A band-filling lower bound for the Hubbard model on the kagome lattice at n = 13/9

Spin-½ electrons move on an infinite two-dimensional lattice with sites A, B and C in each cell. Each cell's bonds, with the far end's cell offset in brackets, are A–B, A–C, B–C, B–A(1,0), C–A(0,1), B–C(1,−1). Each site has four bonds.

  H = −Σ_bonds t T_ij + Σ_sites U d_i,

with T_ij = Σ_σ (c†_iσ c_jσ + h.c.), n_i = n_i↑ + n_i↓ and d_i = n_i↑ n_i↓. Here t = 1 and U = 12. There are n = 13/9 electrons per site, or 13/3 per cell, and e is the ground-state energy per site. How well does Pauli's principle for the Hubbard operators bound e?

Bounds are rounded outwards (lower ones down, upper ones up). Gaps and percentages come from the printed numbers.

All sites are equivalent, so a ground state averaged over lattice symmetries and spin rotations has ⟨n_iσ⟩ = 13/18. Split c_σ into ξ_σ = c_σ(1 − n_−σ) and η_σ = c_σ n_−σ. Their mean anticommutators are 5/18 and 13/18, with no cross term. On a site Σ_σ η†η = 2d and ξ†η = 0, so for any μ and λ, H − μN is a quadratic form in (ξ, η). Each level ε of the hopping matrix gives it the block [[ε − μ, ε − λ], [ε − λ, ε − μ + 6]]. Since 0 ≤ A†A ≤ {A, A†} for any sum A of these operators, the matching block of occupations lies between 0 and diag(5/18, 13/18). Its least energy f is the sum of the negative eigenvalues of that diagonal matrix times the form's block. They solve E² − τE + D = 0, with τ the product's trace and D its determinant. With both spins,
  e ≥ (13/9)μ + 2 avg f(ε),
where avg is the mean over the levels.

At wave vector k the levels solve ε³ − (6 + 2 cos k₁ + 2 cos k₂ + 2 cos(k₁ − k₂))ε + 4 + 4 cos k₁ + 4 cos k₂ + 4 cos(k₁ − k₂) = 0. Let w sum the products of t over the walks of j steps from A to each site. By j:
    1: 1 on B(−1,0), C(0,−1), B, C. Σw² = 4.
    2: 4 on A; 1 on A(−1,0), B(−1,0), C(−1,0), B(−1,1), A(0,−1), B(0,−1), C(0,−1), B, C, A(0,1), C(1,−1), A(1,0). Σw² = 28.
    3: 7 on 4 sites; 4 on A; 2 on 10 sites; 1 on 12 sites. Σw² = 264.
    4: 28 on A; 15 on 4 sites; 12 on 4 sites; 11 on 4 sites; 6 on A(−1,1), A(1,−1); 4 on 8 sites; 3 on 4 sites; 2 on A(−1,−1), A(1,1); 1 on 16 sites. Σw² = 3004.
    5: 66 on 4 sites; 60 on A; 36 on 4 sites; 34 on 4 sites; 32 on A(−1,1), A(1,−1); 20 on 8 sites; 17 on 4 sites; 8 on A(−1,−1), A(1,1); 6 on 4 sites; 5 on 8 sites; 4 on 4 sites; 2 on 10 sites; 1 on 12 sites. Σw² = 37824.
    6: 264 on A; 196 on 4 sites; 152 on 4 sites; 139 on 4 sites; 112 on A(−1,1), A(1,−1); 79 on 8 sites; 63 on 4 sites; 44 on A(−1,−1), A(1,1); 32 on 4 sites; 29 on 8 sites; 24 on 4 sites; 12 on A(−2,2), A(2,−2); 11 on 8 sites; 7 on 8 sites; 5 on 4 sites; 3 on 4 sites; 2 on 8 sites; 1 on 16 sites. Σw² = 502784.
The moment M_j = avg ε^j is (−1)^j w at the start, and M_2j = Σw². These and longer walks give M_1 = 0, M_2 = 4, M_3 = −4, M_4 = 28, M_5 = −60, M_6 = 264, M_7 = −784 and M_8 = 3004.

A site's |t| add up to 4, so x = ε/4 lies in [−1, 1], and any polynomial p(x) ≤ f there gives a bound. It suffices that p ≤ 0, p ≤ τ and p² − τp + D ≥ 0, which exact root isolation confirms. The mean of x^j is M_j/4^j.
  μ = 6.5, λ = 2.3: τ = ε − 13/6, D = −(13/27)ε − 221/540, p = −1.5x² + 2.925x − 2.36, and 169/18 + 2(−2.36 − 1.5 × 0.25) gives e ≥ 3.9188.
  μ = 7.3, λ = 2: τ = ε − 89/30, D = −(299/324)ε + 793/720, p = −1.341x⁴ − 1.985x³ − 0.718x² + 4.012x − 2.967, and 949/90 + 2(−2.967 − 0.718 × 0.25 − 1.985 × (−0.0625) − 1.341 × 0.109375) gives e ≥ 4.2062.
  μ = 7.5, λ = 2: τ = ε − 19/6, D = −(325/324)ε + 1885/1296, p = −1.168x⁶ − 2.996x⁵ − 2.637x⁴ − 0.82x³ + 0.017x² + 4.03x − 3.17, and 65/6 + 2(−3.17 + 0.017 × 0.25 − 0.82 × (−0.0625) − 2.637 × 0.109375 − 2.996 × (−15/256) − 1.168 × 33/512) gives e ≥ 4.2280.
For the last, with each entry rounded from its exact value:
ε | τ | D | roots | f | p
−4 | −7.167 | 5.467 | −6.299, −0.868 | −7.167 | −7.172
−3 | −6.167 | 4.464 | −5.329, −0.838 | −6.167 | −6.168
−2 | −5.167 | 3.461 | −4.376, −0.791 | −5.167 | −5.168
−1 | −4.1667 | 2.4576 | −3.4555, −0.7112 | −4.1667 | −4.1713
0 | −3.166667 | 1.454475 | −2.609233, −0.557434 | −3.166667 | −3.170000
1 | −2.1667 | 0.4514 | −1.9332, −0.2335 | −2.1667 | −2.1878
2 | −1.167 | −0.552 | −1.528, 0.361 | −1.528 | −1.530
3 | −0.167 | −1.555 | −1.333, 1.166 | −1.333 | −2.237
4 | 0.833 | −2.558 | −1.236, 2.069 | −1.236 | −6.744

Upper bounds come from trial states. Uncorrelated sites, filled at random so as to minimize just the on-site terms, have energy 16/3. A Hartree–Fock state (local spins up to 0.28, a net spin of 0.28 per site) gives e ≤ 4.4532. Separate strips holding 8/9 of the bonds, in matrix-product states of bond dimension 50, give e ≤ 4.4935. A gap is the distance from a lower bound to 4.4532, relative to the energy 16/3 − 4.4532 ≈ 0.8801 gained over the uncorrelated sites.

Higher degrees use longer walks:
highest degree allowed | μ | λ | lower bound | gap | seconds
2 | 6.5 | 2.3 | 3.9188 | 61% | 0.2
4 | 7.3 | 2 | 4.2062 | 28% | 0.1
6 | 7.5 | 2 | 4.2280 | 26% | 0.1
8 | 7.67 | 1.98 | 4.2339 | 25% | 0.2
12 | 7.53 | 1.98 | 4.2357 | 25% | 0.3
16 | 7.48 | 1.97 | 4.2381 | 24% | 0.3
24 | 7.52 | 1.96 | 4.2399 | 24% | 0.7

Bounding the two parts of H separately gives −1.1160 for the free band (at degree 24) and 16/3 for the on-site term, or 4.2173 together, a gap of 27%. The table's last row closes 10% of that. With λ = μ, so that no multiple of ξ†η = 0 is added to H − μ Σ c†c, degree 24 gives 1.4004 in place of 4.2399.

Anderson's bound instead spreads one cell of H − μN over equivalent terms of an operator h on the sites A01 B01 C01 A02 C10 A11, numbered from 1, and takes its lowest level over all particle numbers. Sites are named by position, so B10 is site B of cell (1,0). The best weights, at μ = 12.7, round to
  h = −1.13 T_12 − 0.53 T_13 − 1.22 T_23 − 2.44(T_25 + T_26)/2 − 0.15 T_34 − 0.53 T_56 + 2.89 d_1 + 21.63 d_2 + 5.77 d_3 + 2.1 d_4 + 3.61(d_5 + d_6)/2 − 3.23 n_1 − 22.09 n_2 − 6.1 n_3 − 2.08 n_4 − 4.6(n_5 + n_6)/2.
With 0, 1, 2, … electrons the lowest levels are about 0.00, −22.40, −29.50, −33.67, −36.77, −38.86, −40.71, −41.92, −42.181, −42.186, −42.151, −41.91, −40.20. The proved minimum gives e ≥ [−42.1863 + 12.7 × 13/3]/3 ≥ 4.2823. A separate certificate, not shown, has less rounded coefficients, and its own minimum over all particle numbers gives 4.2835.
Below, U varies, and new upper bounds are from mean-field states.
U | separate parts | degree 24 | cluster | upper bound
3 | 0.2174 | 0.2379 | 0.2585 | 0.3934
6 | 1.5507 | 1.5725 | 1.6040 | 1.7865
12 | 4.2173 | 4.2399 | 4.2835 | 4.4532
24 | 9.5507 | 9.5736 | 9.6279 | 9.7865
48 | 20.2174 | 20.2405 | 20.3024 | 20.4532
The cluster beats the degree-24 bound in every row.

Result: 4.2835 ≤ e ≤ 4.4532, a gap of 19%. The lower bound comes from the separate certificate for the cluster.